Spin conditions in density-matrix bounds: chlorine monoxide (ClO), (13e, 8o)

The bond length is set to 1.59 Å. H is the Coulomb Hamiltonian of 13 electrons in the 8 natural orbitals of a ²B₂ CASSCF/cc-pVTZ solution, with 6 inner orbitals (4 a₁, 1 b₁, 1 b₂) kept full. This finite model is defined by its integrals in double precision, and its lower bounds say nothing about the continuum.

Orbitals (C2v labels; main atomic weights):
1 (b₁): π; Cl 3p 71%, O 2p 29%
2 (a₁): mainly s (σ); Cl 3s 74%, O 2s 25%
3 (b₁): π*; O 2p 70%, Cl 3p 29%
4 (a₁): mainly s (σ); O 2s 70%, Cl 3s 20%
5 (b₂): π; Cl 3p 82%, O 2p 18%
6 (a₁): σ; O 2p 55%, Cl 3p 43%
7 (b₂): π*; O 2p 82%, Cl 3p 18%
8 (a₁): σ*; Cl 3p 47%, O 2p 36%

The determinant Φ with occupations |22222210⟩ and unpaired spins up lies at −534.2913 hartree. E is H's lowest doublet eigenvalue, in millihartree (mEh) from there, and −E will be called the correlation energy. How much does each way of imposing the spin tighten the lower bound, and can the bounds order the doublet and the quartet of this H?

Energy bounds are rounded outwards (lower ones down, upper ones up). The gaps and percentages that follow come from the printed numbers, and are rounded up where marked ≤.

⟨H⟩ is linear in the one- and two-electron density matrices (the moments), so its minimum under conditions that every state obeys is a lower bound, here certified in interval arithmetic. The minimizing moments are called the optimum. With annihilators a, occupations n = a†a and their total N, ⟨B†B⟩ ≥ 0 for any linear combination B of monomials aa (D), a†a† (Q) or a†a (G). For aaa (T1) or a†aa (T2), the three-electron terms cancel in ⟨B†B + BB†⟩ ≥ 0. T2′ is ⟨B†B + CC†⟩ ≥ 0, where C is of type a†aa and B adds single annihilators to it.

Full CI (42 ²B₂ functions) gives a state Ψ with the leading weights |22222210⟩ 0.963, |22221121⟩ 0.017, |22222012⟩ 0.016, |22222111⟩ 0.0014, |22202212⟩ 0.00070, |22212211⟩ 0.00048 and occupations 2.000, 1.999, 1.999, 1.998, 1.982, 1.950, 1.018, 0.055. Ψ proves E ≤ −48.782 and is numerically exact, so a lower bound's gap to that is its own slack. The lowest quartet (⁴A₂, led by |22122211⟩ 0.929, |12221221⟩ 0.026) is at most 177.579.

With only ⟨X(N − 13)⟩ = 0, for X = 1 or a†a, every spin is admitted. ⟨X(S_z − 1/2)⟩ = 0 admits every S ≥ 1/2. ⟨S²⟩ = 3/4 can also be put on spin-averaged moments. One can also fix ⟨S²⟩ together with any S_z of the doublet. In the top component, S_z = 1/2, which is Ψ's and has 7 ↑ and 6 ↓ electrons, ⟨S₋S₊⟩ = 3/4 − 1/2×3/2 = 0, so ⟨XS₊⟩ = 0 as well.

Lower bounds on E, with gaps over the correlation energy (– was not run):
imposed | moments | DQG | DQG+T1 | DQG+T1+T2′ | seconds | ⟨S²⟩ at DQG
no spin | 352 | −52.37 (7.4%) | −51.88 (6.4%) | −48.925 (0.29%) | 0.2/0.5/2.6 | 0.74
S², averaged | 352 | −52.03 (6.7%) | −51.64 (5.9%) | −48.923 (0.29%) | 0.2/0.4/2.8 | 0.75
S_z = 1/2 alone | 876 | −49.943 (2.4%) | −49.640 (1.8%) | – | 1.3/1.9 | 0.75
S², S_z = 1/2, S₊ | 876 | −49.901 (2.3%) | −49.619 (1.7%) | −48.783 (≤ 0.0021%) | 1.2/2.3/16 | 0.75

The top component closes 66% of the averaged DQG gap.

Even in the top component, the DQG optimum violates T1, for example on orbitals 3 [π*], 4 [mainly s (σ)], 5 [π], 6 [σ] and 8 [σ*]. Take B₁ = a₅↓a₄↓a₄↑, B₂ = a₅↓a₃↓a₃↑, B₃ = a₆↓a₆↑a₅↓ and B₄ = a₈↓a₈↑a₅↓ (braces are anticommutators).
rounded mean of | Ψ | DQG
{B₁†, B₁} = n₄↑n₄↓n₅↓ + (1−n₄↑)(1−n₄↓)(1−n₅↓) = 1 − n₄↑ − n₄↓ − n₅↓ + n₄↑n₄↓ + n₄↑n₅↓ + n₄↓n₅↓ | 0.98110 | 0.97889
{B₂†, B₂} = n₃↑n₃↓n₅↓ + (1−n₃↑)(1−n₃↓)(1−n₅↓) | 0.98180 | 0.97651
{B₃†, B₃} = n₅↓n₆↑n₆↓ + (1−n₅↓)(1−n₆↑)(1−n₆↓) | 0.96566 | 0.96368
{B₄†, B₄} = n₅↓n₈↑n₈↓ + (1−n₅↓)(1−n₈↑)(1−n₈↓) | 0.01722 | 0.01736
{B₁†, B₂} = [n₅↓ + (1−n₅↓)]a†₄↑a†₄↓a₃↓a₃↑ = a†₄↑a†₄↓a₃↓a₃↑ | 0.00059 | 0.00072
{B₁†, B₃} = [n₅↓ + (1−n₅↓)]a†₄↑a†₄↓a₆↓a₆↑ = a†₄↑a†₄↓a₆↓a₆↑ | 0.00317 | 0.00345
{B₁†, B₄} = [n₅↓ + (1−n₅↓)]a†₄↑a†₄↓a₈↓a₈↑ = a†₄↑a†₄↓a₈↓a₈↑ | −0.02590 | −0.02698
{B₂†, B₃} = [n₅↓ + (1−n₅↓)]a†₃↑a†₃↓a₆↓a₆↑ = a†₃↑a†₃↓a₆↓a₆↑ | 0.00264 | 0.00320
{B₂†, B₄} = [n₅↓ + (1−n₅↓)]a†₃↑a†₃↓a₈↓a₈↑ = a†₃↑a†₃↓a₈↓a₈↑ | −0.02142 | −0.02514
{B₃†, B₄} = [n₅↓ + (1−n₅↓)]a†₆↑a†₆↓a₈↓a₈↑ = a†₆↑a†₆↓a₈↓a₈↑ | −0.12215 | −0.12493
For B = B₁ + B₂ + 4B₃ + 32B₄, the last column gives ⟨B†B + BB†⟩ = 0.97889 + 0.97651 + 16×0.96368 + 1024×0.01736 + 2×0.00072 + 8×0.00345 − 64×0.02698 + 8×0.00320 − 64×0.02514 − 256×0.12493 = −0.11220, against 0.79552 in Ψ. Alone, this 4×4 block gives E ≥ −49.899, closing 0.2% of the gap.

There too, the DQG optimum violates T2, for example on orbitals 5 [π], 6 [σ] and 8 [σ*]. Take B₁ = a†₈↑a₆↓a₅↓ and B₂ = a†₆↑a₈↓a₅↓.
rounded mean of | Ψ | DQG
{B₁†, B₁} = n₅↓n₆↓(1−n₈↑) + (1−n₅↓)(1−n₆↓)n₈↑ = n₈↑ + n₅↓n₆↓ − n₅↓n₈↑ − n₆↓n₈↑ | 0.9636 | 0.9616
{B₂†, B₂} = n₅↓(1−n₆↑)n₈↓ + (1−n₅↓)n₆↑(1−n₈↓) | 0.0156 | 0.0157
{B₁†, B₂} = −[n₅↓ + (1−n₅↓)]a†₆↑a†₆↓a₈↓a₈↑ = −a†₆↑a†₆↓a₈↓a₈↑ | 0.1221 | 0.1249
In the last column the cross term's size exceeds the Cauchy–Schwarz limit √(0.9616×0.0157) = 0.1229. For B = B₁ − 7B₂, ⟨B†B + BB†⟩ = 0.9616 + 49×0.0157 − 14×0.1249 = −0.0177, against 0.0186 in Ψ. Alone, this 2×2 block gives E ≥ −49.881, closing 1.8% of the gap.

With averaged moments, the DQG optimum violates T1, for example on orbitals 6 [σ], 7 [π*] and 8 [σ*]. Take B₁ = a₈↓a₈↑a₇↑, B₂ = a₈↑a₇↑a₆↓ and B₃ = a₈↑a₇↓a₆↑.
rounded mean of | averaged Ψ | DQG
{B₁†, B₁} = n₇↑n₈↑n₈↓ + (1−n₇↑)(1−n₈↑)(1−n₈↓) = 1 − n₇↑ − n₈↑ − n₈↓ + n₇↑n₈↑ + n₇↑n₈↓ + n₈↑n₈↓ | 0.4909 | 0.4889
{B₂†, B₂} = n₆↓n₇↑n₈↑ + (1−n₆↓)(1−n₇↑)(1−n₈↑) | 0.0099 | 0.0081
{B₃†, B₃} = n₆↑n₇↓n₈↑ + (1−n₆↑)(1−n₇↓)(1−n₈↑) | 0.0024 | 0.0023
{B₁†, B₂} = [n₇↑n₈↑ − (1−n₇↑)(1−n₈↑)]a†₈↓a₆↓ = −(1 − n₇↑ − n₈↑)a†₈↓a₆↓ | −0.0117 | −0.0152
{B₁†, B₃} = −[n₈↑ + (1−n₈↑)]a†₇↑a†₈↓a₇↓a₆↑ = −a†₇↑a†₈↓a₇↓a₆↑ | 0.0165 | 0.0269
{B₂†, B₃} = [n₈↑ + (1−n₈↑)]a†₆↓a†₇↑a₇↓a₆↑ = a†₆↓a†₇↑a₇↓a₆↑ | −0.0005 | 0.0028
For B = B₁ + 5B₂ − 11B₃, the last column gives ⟨B†B + BB†⟩ = 0.4889 + 25×0.0081 + 121×0.0023 − 10×0.0152 − 22×0.0269 − 110×0.0028 = −0.0821, against 0.6038 in the averaged Ψ.

The quartet is bounded with averaged moments and ⟨S²⟩ = 15/4. With the top component's bounds and the two trial energies, that encloses its height above the doublet.
conditions | quartet ≥ | at least | at most
DQG | 176.600 | 176.600 − (−48.782) = 225.382 | 177.579 − (−49.901) = 227.480
DQG+T1 | 176.600 | 176.600 − (−48.782) = 225.382 | 177.579 − (−49.619) = 227.198
DQG+T1+T2′ | 177.563 | 177.563 − (−48.782) = 226.345 | 177.579 − (−48.783) = 226.362
DQG proves that the doublet is the lower of the two in these orbitals, and the last rung pins the splitting to a width of 0.017, or 0.0075% of the trial energies' difference.